Ternary alloy on the lattice of corner-sharing octahedra: how to share the energy among clusters

The infinite lattice of corner-sharing octahedra consists of the integer points (x, y, z) with exactly one odd coordinate, with metric R² = x² + y² + z². Each site holds an atom X, Y or Z. An X or Y has the energy −μ, and a pair of them has V, labelled by its symmetry class and species. Z has no energy.

class | R² | example | pairs per site
1 | 2 | (1,0,0) to (0,1,0) | 4
2 | 4 | (0,1,0) to (2,1,0), ends share 2 class-1 neighbours | 2

Bound the ground-state energy per site, E₀, for (V₁_XX, V₁_YY, V₁_XY, V₂_XX, V₂_YY, V₂_XY, μ_X, μ_Y) = (8, 4, −1, 4, 3, 4, 11, 11), (3, 3, 2, 2, 2, 1, 17, 15) and (8, 6, 2, 2, 3, 4, 18, 18).

With θ and P the fractions of sites and of ordered pairs that hold those species, the energy per site is E = 4V₁_XX P₁_XX + 4V₁_YY P₁_YY + 8V₁_XY P₁_XY + 2V₂_XX P₂_XX + 2V₂_YY P₂_YY + 4V₂_XY P₂_XY − μ_X θ_X − μ_Y θ_Y. If a cluster's energy ε averages to E over its symmetry images, then E₀ ≥ min ε. Equal shares divide each coefficient by the number of such terms in the cluster. Optimized shares, from a linear program, move weight between terms that are congruent under the lattice's symmetries. Consistent marginals also allow differences of congruent products that are not in H, which average to zero too. Every bound is checked exactly on all states. The clusters need not be nested, and a site's letter also stands for its value.

sites | cluster | terms in θ_X, θ_Y, P₁_XX, P₁_YY, P₁_XY, P₂_XX, P₂_YY, P₂_XY | states up to symmetry
4 | a (1,0,0), b (0,1,0), c (2,1,0), d (1,2,0) | 4, 4, 4, 4, 8, 2, 2, 4 | 21
6 | a (0,0,−1), b (1,0,0), c (0,1,0), d (2,1,0), e (1,2,0), f (0,0,1) | 6, 6, 8, 8, 16, 2, 2, 4 | 270
8 | a (1,0,0), b (0,1,0), c (2,1,0), d (1,2,0), e (0,0,1), f (2,0,1), g (0,2,1), k (2,2,1) | 8, 8, 12, 12, 24, 6, 6, 12 | 954

The 4-site cluster can be checked by hand. The table below lists its states up to symmetry, with their sums of the terms in θ_X, θ_Y, P₁_XX, P₁_YY, P₁_XY, P₂_XX, P₂_YY, P₂_XY, and their energies.
For (8, 4, −1, 4, 3, 4, 11, 11), equal shares for (θ_X, θ_Y, P₁_XX, P₁_YY, P₁_XY, P₂_XX, P₂_YY, P₂_XY) are (−11/4, −11/4, 8, 4, −1, 4, 3, 4), which gives ε₁ ≥ −8.
For (3, 3, 2, 2, 2, 1, 17, 15), equal shares are (−17/4, −15/4, 3, 3, 2, 2, 2, 1), which gives ε₂ ≥ −7.
For (8, 6, 2, 2, 3, 4, 18, 18), equal shares are (−9/2, −9/2, 8, 6, 2, 2, 3, 4), which gives ε₃ ≥ −15/2.

abcd | sums of its terms | 4ε₁ | 4ε₂ | 2ε₃
ZZZZ | 0, 0, 0, 0, 0, 0, 0, 0 | 0 | 0 | 0
ZZZX | 1, 0, 0, 0, 0, 0, 0, 0 | −11 | −17 | −9
ZZZY | 0, 1, 0, 0, 0, 0, 0, 0 | −11 | −15 | −9
ZZXX | 2, 0, 1, 0, 0, 0, 0, 0 | 10 | −22 | −2
ZZXY | 1, 1, 0, 0, 1, 0, 0, 0 | −26 | −24 | −14
ZZYY | 0, 2, 0, 1, 0, 0, 0, 0 | −6 | −18 | −6
ZXXZ | 2, 0, 0, 0, 0, 1, 0, 0 | −6 | −26 | −14
ZXXX | 3, 0, 2, 0, 0, 1, 0, 0 | 47 | −19 | 9
ZXXY | 2, 1, 0, 0, 2, 1, 0, 0 | −25 | −25 | −15
ZXYZ | 1, 1, 0, 0, 0, 0, 0, 1 | −6 | −28 | −10
ZXYX | 2, 1, 1, 0, 1, 0, 0, 1 | 11 | −25 | 1
ZXYY | 1, 2, 0, 1, 1, 0, 0, 1 | −5 | −23 | −3
ZYYZ | 0, 2, 0, 0, 0, 0, 1, 0 | −10 | −22 | −12
ZYYX | 1, 2, 0, 0, 2, 0, 1, 0 | −29 | −23 | −13
ZYYY | 0, 3, 0, 2, 0, 0, 1, 0 | 11 | −13 | 3
XXXX | 4, 0, 4, 0, 0, 2, 0, 0 | 116 | −4 | 36
XXXY | 3, 1, 2, 0, 2, 1, 0, 1 | 44 | −14 | 16
XXYY | 2, 2, 1, 1, 2, 0, 0, 2 | 28 | −16 | 16
XYYX | 2, 2, 0, 0, 4, 1, 1, 0 | −32 | −16 | −10
XYYY | 1, 3, 0, 2, 2, 0, 1, 1 | 8 | −10 | 10
YYYY | 0, 4, 0, 4, 0, 0, 2, 0 | 44 | 4 | 24

For (8, 4, −1, 4, 3, 4, 11, 11), take species Y at (1,2,0), (3,2,0), (0,0,1), (2,1,2), (2,3,2), (0,0,3); species X at (0,1,0), (0,3,0), (2,2,1), (1,0,2), (3,0,2), (2,2,3); otherwise species Z, with periods (4,0,0), (0,4,0), (0,0,4) (24-site cell). Its moments (θ_X, θ_Y, P₁_XX, P₁_YY, P₁_XY, P₂_XX, P₂_YY, P₂_XY) are (1/4, 1/4, 0, 0, 1/8, 0, 0, 0), so E₀ ≤ −13/2. The table gives a lowest state of each cluster under equal shares, and its lower bounds. Gaps, in brackets, are relative to the ordering energy (a uniformly random configuration’s energy minus this one’s), 4/9 + 13/2 = 125/18. Consistent marginals gain nothing over optimized shares on these clusters. An entry “same” repeats the bound to its left.

sites | lowest state | equal | optimized
4 | XYYX | −8 (22%) | same
6 | XZYZXX | −53/6 (34%) | −13/2
8 | ZZXYZYXZ | −13/2 | same

So E₀ = −13/2. On 6 sites equal shares pick XZYZXX, which, averaged over the cluster's symmetries, gives ⟨dˣ⟩ = 1/2 but ⟨aˣ⟩ = 1 (aˣ is 1 if a holds X, and otherwise 0), although these are congruent.

For (3, 3, 2, 2, 2, 1, 17, 15), take species Y at (1,2,0), (3,2,0), (0,0,1), (2,1,2), (2,3,2), (0,0,3); species Z at (0,1,0), (2,1,0), (0,3,0), (2,3,0), (1,0,2), (3,0,2), (1,2,2), (3,2,2); otherwise species X, with periods (4,0,0), (0,4,0), (0,0,4) (24-site cell). Its moments are (5/12, 1/4, 1/12, 0, 1/8, 1/6, 0, 1/6), so E₀ ≤ −13/2. Gaps, in brackets, are relative to the ordering energy, −44/9 + 13/2 = 29/18. Consistent marginals gain nothing over optimized shares on these clusters.

sites | lowest state | equal | optimized
4 | ZXYZ | −7 (31%) | same
6 | XZZXYX | −10 (217%) | −13/2
8 | ZZZXXYYX | −57/8 (39%) | −13/2

So E₀ = −13/2. On 6 sites equal shares pick XZZXYX, which gives ⟨bˣ⟩ = 0 but ⟨aˣ⟩ = 1.

For (8, 6, 2, 2, 3, 4, 18, 18), take species Y where 2x + z ≡ 0 mod 4; species X for 1, 3; otherwise species Z (6-site cell). Its moments are (1/3, 1/3, 0, 0, 1/6, 1/3, 1/6, 0), so E₀ ≤ −7. Gaps, in brackets, are relative to the ordering energy, −10/9 + 7 = 53/9. Consistent marginals gain nothing over optimized shares on these clusters.

sites | lowest state | equal | optimized
4 | ZXXY | −15/2 (8.5%) | same
6 | XZZXYX | −11 (68%) | −7
8 | ZZZYXXXX | −29/4 (4.2%) | −7

So E₀ = −7. On 6 sites equal shares pick XZZXYX, which gives ⟨aˣbʸ⟩ = 0 but ⟨dʸeˣ⟩ = 1/2.

The linear programs for the two largest clusters took 0.1 s on 6 sites and 0.3 s on 8 sites.